Temple and Schur bounds for Cr₄ as a cubane

All 4 sites are Cr³⁺ (s = 3/2). H = Σ J Sᵢ·Sⱼ over 6 bonds (model values, cm⁻¹):
J = 10 on 1–2, 1–3, 1–4, 2–4
J = 8 on 2–3
J = 6 on 3–4
Bound E(S), the lowest energy of total spin S, and find the ground state's spin.

Bounds are rounded outwards (lower ones down, upper ones up), and the terms of Schur's sum are rounded up. Errors and differences come from the printed numbers.

With S(…) summing spins, H is H₀ = 6 S₃·S₄ + 10 S₁·S(3,4) + 10 S(1,3,4)·S₂ plus V = −2 S₂·S₃. If S(3,4) and S(1,3,4) have spins a and b, H₀ has Kambe's levels ε = −2 a(a+1) + 5 S(S+1) − 60. Also −2 S₂·S₃ ≥ −2×(3/2)×(3/2) = −4.5.

By Weyl, a sector's nth level is at least its nth ε − 4.5; ρ is this bound for n = 2. Its first Kambe state has ⟨H⟩ = η ≥ E, where each bond of V adds J × projection factors × the dot product of the groups it joins. V's squared elements w to other states follow from 6j symbols, and only nonzero ones are listed. Temple gives E ≥ η − Σw/(ρ − η) if η < ρ. The Schur complement gives E ≥ L if L < ρ and Σ w/(ε − 4.5 − L) ≤ η − L.

S = 0, 4 multiplets: (a, b) = (3, 3/2) at ε = −84, (2, 3/2) at −72, (1, 3/2) at −64, (0, 3/2) at −60.
  η = −84 − 2×(4/5)×(−15/4) = −78, and ρ = −76.5.
  To (2, 3/2) at −72: w = 2²×63/80 = 3.15
  Temple: E ≥ −78 − 3.15/1.5 ≥ −80.100.
  Schur: L = −79.177 works, as 3.15/2.677 ≤ 1.1767 ≤ 1.177.

S = 1, 9 multiplets: (a, b) = (3, 3/2) at ε = −74, (3, 5/2) at −74, (2, 1/2) at −62, (2, 3/2) at −62, …
  η = −74 − 2×(4/5)×(−11/4) = −69.6. The lowest ε is degenerate, so Weyl's E ≥ −78.5 stands.

Diagonalization certifies −78.36237 ≤ E(0) ≤ −78.36236. Errors from that upper end, relative to η − E ≈ −78 + 78.36236 = 0.36236, with Schur and Ritz keeping the lowest Kambe states exactly:
  Weyl: ≥ −88.5 (2798%)
  Temple: ≥ −80.100 (480%)
  1 state: ≥ −79.177 (225%), ≤ −78 (100%)
  2 states: ≥ −78.375 (3.5%), ≤ −78.337 (7.0%)
  3 states: ≥ −78.36300 (0.18%), ≤ −78.3605 (0.51%)

For other spins Weyl gives E(2) ≥ −58.5 from (3, 3/2), E(3) ≥ −28.5 from (3, 3/2), E(4) ≥ 11.5 from (3, 5/2), and no less for the rest. That leaves S = 0 and 1 open. With every sector diagonalized, E(0) ≤ −78.36236 and any other spin has E ≥ −71.2178, so 0 is lowest, by at least 7.14456 cm⁻¹.